The band edge of a layered potential

(a) A particle on the line has H = −d²/dx² + V (ħ²/2m = 1). V is periodic, and each period has layers of widths w = (1, 1/2, 1/2) and heights h = (0, 16, 1). Enclose the bottom E₀ of the spectrum.
(b) As in (a), with h = (0, 16, 3).
(c) As in (a), with h = (0, 16, 8).

Bounds are rounded outwards (lower ones down, upper ones up), the free gap is rounded down, and the rank-one test's sum is rounded up. Percentages come from the rounded numbers as printed.

(a) The bottom belongs to a periodic function, and H ≥ V + W′ − W² for any W. The mean of V is μ = (8 + 1/2)/2 = 17/4, an upper bound. With W′ = μ − V, W passes the interfaces at 0, 17/4, −13/8, 0 plus a constant, so centring it gives E₀ ≥ 17/4 − (47/16)² = −1121/256 > −4.379, no better than min V.

On one period −d²/dx² ≥ Δ(1 − |1⟩⟨1|), with Δ ≤ 4π²/(Σw)², the free gap, and |1⟩ the normalized constant. By Cauchy–Schwarz, H ≥ E if E < Δ and Σw/(h + Δ − E) ≤ Σw/Δ. Here π² > 19/2 = Δ, and E = 9/5 passes the rank-one test: 10/77 + 5/237 + 5/87 ≤ 0.2085 ≤ 4/19. So E₀ ≥ 9/5 = 1.8.

For an upper bound let g be periodic with mean zero and g″ = V − μ, so that ∫Vg = −∫g′². At depth t in each layer, the first-order correction is
  g = 15/32 + 19t/16 − 17t²/8: ∫g′² = 1831/768, ∫g² = 3437/15360
  g = −15/32 − 49t/16 + 47t²/8: ∫g′² = 2221/1536, ∫g² = 17419/61440
  g = −17/32 + 45t/16 − 13t²/8: ∫g′² = 3241/1536, ∫g² = 2629/61440
In all ∫g′² = 2281/384, ∫g² = 8449/15360 and ∫(V − μ)g² = 2295/1024. So 1 + (2/3)g gives E₀ ≤ 17/4 + (−2281/432 + 255/256)/(2 + 8449/34560) < 2.342.

So 1.800 ≤ E₀ ≤ 2.342, a gap of 28% of the depth below V's mean (1.92). Numerically (uncertified) E₀ ≈ 2.3279. On the same scale the lower bounds −4.379 and 1.800 miss it by 349% and 27%, and the upper bounds 4.250 and 2.342 by 100% and 0.73%.

(b) The mean of V is μ = (8 + 3/2)/2 = 19/4, an upper bound. With W′ = μ − V, W passes the interfaces at 0, 19/4, −7/8, 0 plus a constant, so centring it gives E₀ ≥ 19/4 − (45/16)² = −809/256 > −3.161, no better than min V.

Here π² > 19/2 = Δ, and E = 7/3 passes the rank-one test: 6/43 + 3/139 + 3/61 ≤ 0.2103 ≤ 4/19. So E₀ ≥ 7/3 > 2.333.

At depth t in each layer, the first-order correction is
  g = 13/32 + 25t/16 − 19t²/8: ∫g′² = 1951/768, ∫g² = 3733/15360
  g = −13/32 − 51t/16 + 45t²/8: ∫g′² = 711/512, ∫g² = 1133/4096
  g = −19/32 + 39t/16 − 7t²/8: ∫g′² = 3121/1536, ∫g² = 2669/61440
In all ∫g′² = 763/128, ∫g² = 2883/5120 and ∫(V − μ)g² = 9633/5120. So 1 + (2/3)g gives E₀ ≤ 19/4 + (−763/144 + 3211/3840)/(2 + 961/3840) < 2.767.

So 2.333 ≤ E₀ ≤ 2.767, a gap of 22% of the depth below V's mean (2.01). Numerically (uncertified) E₀ ≈ 2.7375. On the same scale the lower bounds −3.161 and 2.333 miss it by 293% and 20%, and the upper bounds 4.750 and 2.767 by 100% and 1.5%.

(c) The mean of V is μ = (8 + 4)/2 = 6, an upper bound. With W′ = μ − V, W passes the interfaces at 0, 6, 1, 0 plus a constant, so centring it gives E₀ ≥ 6 − 3² = −3, no better than min V.

Here π² > 19/2 = Δ, and E = 29/10 passes the rank-one test: 5/33 + 5/226 + 5/146 ≤ 0.2079 ≤ 4/19. So E₀ ≥ 29/10 = 2.9.

At depth t in each layer, the first-order correction is
  g = 1/4 + 5t/2 − 3t²: ∫g′² = 13/4, ∫g² = 77/240
  g = −1/4 − 7t/2 + 5t²: ∫g′² = 37/24, ∫g² = 17/64
  g = −3/4 + 3t/2 + t²: ∫g′² = 49/24, ∫g² = 27/320
In all ∫g′² = 41/6, ∫g² = 161/240 and ∫(V − μ)g² = 9/10. So 1 + (2/3)g gives E₀ ≤ 6 + (−164/27 + 2/5)/(2 + 161/540) = 4382/1241 < 3.532.

So 2.900 ≤ E₀ ≤ 3.532, a gap of 25% of the depth below V's mean (2.54). Numerically (uncertified) E₀ ≈ 3.4570. On the same scale the lower bounds −3.000 and 2.900 miss it by 254% and 22%, and the upper bounds 6.000 and 3.532 by 100% and 3.0%.